Eleven spin-polarized fermions on Haldane's sphere at 2l = 20 with dipolar repulsion

N = 11 spin-polarized fermions share the 21 orbitals of one Landau level on a sphere, a finite shell with l = 10. That is the value 2l = 2 N − 2 of the composite-fermion liquid ν = 1/2 state. With n_m the number of pairs of angular momentum 2l − m (m odd), and Haldane's pseudopotentials V_m as coefficients,
H = 2.4969 n₁ + 0.3372 n₃ + 0.1601 n₅ + 0.1029 n₇ + 0.0763 n₉ + 0.0618 n₁₁ + 0.0531 n₁₃ + 0.0477 n₁₅ + 0.0445 n₁₇ + 0.0429 n₁₉.
These are the rounded values for 10/r³ in the n = 0 Landau level, with r the chord in magnetic lengths ℓ and radius √10. There is no neutralizing background. Bound the ground-state energy E.

Bounds are rounded outwards (lower ones down, upper ones up), and the certificate's constant down. Gaps come from the printed numbers, and the shares of the excess are rounded to sum to 100%.

The 10 numbers n_m ≥ 0 sum to 55. Spread evenly over the pair states they give 31.85, the mean energy of all 352,716 states. The occupations 100001111110000011110 of the L_z orbitals give E ≤ 24.55. An unrestricted determinant (0.2 s) gives E ≤ 23.57. The best vector in 9,686 occupation states (0.6 s) gives E ≤ 20.52. Gaps to the best upper bound are given as shares of the 11.33 gained below that mean.

Minimizing ⟨H⟩ over mean n_m, under conditions that every state obeys, bounds E from below. The rank-k density multipole has the square G_k = 11 + 2 Σ R_k(m) n_m ≥ 0, where the 6j symbol in R_k(m) = 21(−1)^m{10 10 20−m; 10 10 k} makes it a polynomial in x = (20 − m)(21 − m)/220 − 1: R₁ = x, R₂ = (660 x² + 3 x − 220)/437. The ten holes form h_m = n_m − (1/21) w_m ≥ 0 pairs in a channel of w_m states, so n₁ ≥ 13/7, n₃ ≥ 5/3, n₅ ≥ 31/21 and so on.
With G₁ alone, the minimum 6.52 has n₅ = 440/29 and n₇ ≈ 39.83, where R₁ ≈ 0.091, −0.173 and G₁ = 0. Dually, with rounded multipliers, every V_m ≥ 0.1403 + 0.2170 R₁, and Σ R_k n_m ≥ −5.5, so E ≥ 55·0.1403 − 5.5·0.2170 ≥ 6.52.
With G₁ and G₂ alone, the minimum 9.34 has n₃ ≈ 11.61, n₅ ≈ 30.47 and n₁₉ ≈ 12.92, where R₂ ≈ −0.270, −0.490, 0.973 and G₁ = G₂ = 0. Dually, again with rounded multipliers, every V_m ≥ 0.2350 + 0.4207 R₁ + 0.2310 R₂, so E ≥ 55·0.2350 − 5.5·0.6517 ≥ 9.34.
With G₁, …, G₃ alone, the minimum 10.98 has n₃ ≈ 26.68, n₅ ≈ 3.21, n₁₁ ≈ 16.18 and n₁₃ ≈ 8.93, where R₃ ≈ −0.449, −0.148, 0.379, 0.092 and G₁ = G₂ = G₃ = 0.
With G₁, …, G₄ alone, the minimum 13.22 has n₁ ≈ 1.15, n₃ ≈ 25.14, n₉ ≈ 13.44, n₁₁ ≈ 10.87 and n₁₉ ≈ 4.40, where R₄ ≈ −0.383, −0.134, −0.098, −0.402, 0.909 and G₁ = G₂ = G₃ = G₄ = 0.
Each row gives the bound, and the multipole that its minimum violates most, both from unrounded n_m.
conditions | E ≥ | gap | worst multipole | time
G_k, k ≤ 1 | 6.52 | 124% | G₂ = −40 | <1 ms
G_k, k ≤ 2 | 9.34 | 99% | G₃ = −33 | <1 ms
G_k, k ≤ 3 | 10.98 | 84% | G₄ = −14 | <1 ms
G_k, k ≤ 4 | 13.22 | 64% | G₁₁ = −7.1 | 1 ms
G_k, k ≤ 5 | 13.22 | 64% | G₁₁ = −7.1 | 1 ms
G_k, k ≤ 6 | 13.22 | 64% | G₁₁ = −7.1 | 2 ms
G_k, k ≤ 8 | 13.22 | 64% | G₁₁ = −7.1 | 2 ms
G_k, k ≤ 10 | 14.03 | 57% | G₁₁ = −7.0 | 3 ms
G_k, k ≤ 12 | 15.00 | 49% | all ≥ 0 | 4 ms
all G_k, holes | 15.01 | 49% | all ≥ 0 | 9 ms

A rounded certificate for the full linear program subtracts
0.925 G₁ + 0.831 G₂ + 0.44 G₃ + 0.106 G₄ + 0.114 G₉ + 0.254 G₁₀ + 0.27 G₁₁ + 0.116 G₁₂ + 0.044 h₁₉
from H, leaving the constant −33.6098 and pair energies ≥ 0.8835. So E ≥ 55·0.8835 − 33.6098 ≥ 14.98. The best trial state's excess of 5.54 over that sits, by unrounded values, in G₃ (22%), G₂ (17%), G₁₁ (14%), G₁₀ (13%), G₄ (12%) and G₁₂ (8%), with the other 14% in smaller terms. The unrounded certificate, which isn't printed, proves the stronger 15.01.

For cubic O, O†O + OO† has no three-body part, so it constrains the n_m too. Its positivity for O = a†a†a† (T1: 25 blocks up to 4×4, 50 ms) gives 17.68 (gap 25%). Adding O = a†a†a (T2: 29 blocks up to 10×10, 0.1 s) gives 19.28 (gap 11%). In all, 19.28 ≤ E ≤ 20.52, with the lower bound from the run with T2, whose own certificate isn't printed.

The mean n_m at each optimum, and the structure factor from all the unrounded n_m (uncertified):
m | x | spread evenly | linear program | + T1, T2 | best trial
1 | 0.73 | 10.21 | 2.19 | 4.42 | 5.02
3 | 0.39 | 9.17 | 20.38 | 15.06 | 14.12
5 | 0.09 | 8.12 | 5.83 | 8.21 | 7.97
7 | −0.17 | 7.07 | 2.30 | 4.90 | 5.74
9 | −0.40 | 6.02 | 7.60 | 5.84 | 6.42
11 | −0.59 | 4.98 | 6.07 | 6.51 | 5.99
13 | −0.75 | 3.93 | 6.36 | 4.85 | 4.28
15 | −0.86 | 2.88 | 2.44 | 3.07 | 2.80
17 | −0.95 | 1.83 | 1.67 | 1.54 | 1.81
19 | −0.99 | 0.79 | 0.14 | 0.60 | 0.85
G_k/11 for k = 1, …, 12, linear program: 0, 0, 0, 0, 2.06, 2.03, 1.07, 0.27, 0, 0, 0, 0.
+ T1, T2: 0.00, 0.08, 0.20, 0.42, 1.54, 1.35, 0.78, 0.52, 0.34, 0.20, 0.21, 0.32.
Best trial: 0.02, 0.10, 0.25, 0.57, 1.25, 1.32, 0.77, 0.51, 0.34, 0.26, 0.27, 0.36.

Adding ⟨H⟩ ≤ 20.52 and extremizing each quantity proves that every ground state has 4.42 ≤ ⟨n₁⟩ ≤ 5.11, 13.14 ≤ ⟨n₃⟩ ≤ 15.54, 7.50 ≤ ⟨G₆⟩ ≤ 21.47 and G₁ ≤ 1.47. As L(L + 1) = 110 G₁, its angular momentum is L ≤ 12, out of a possible 55.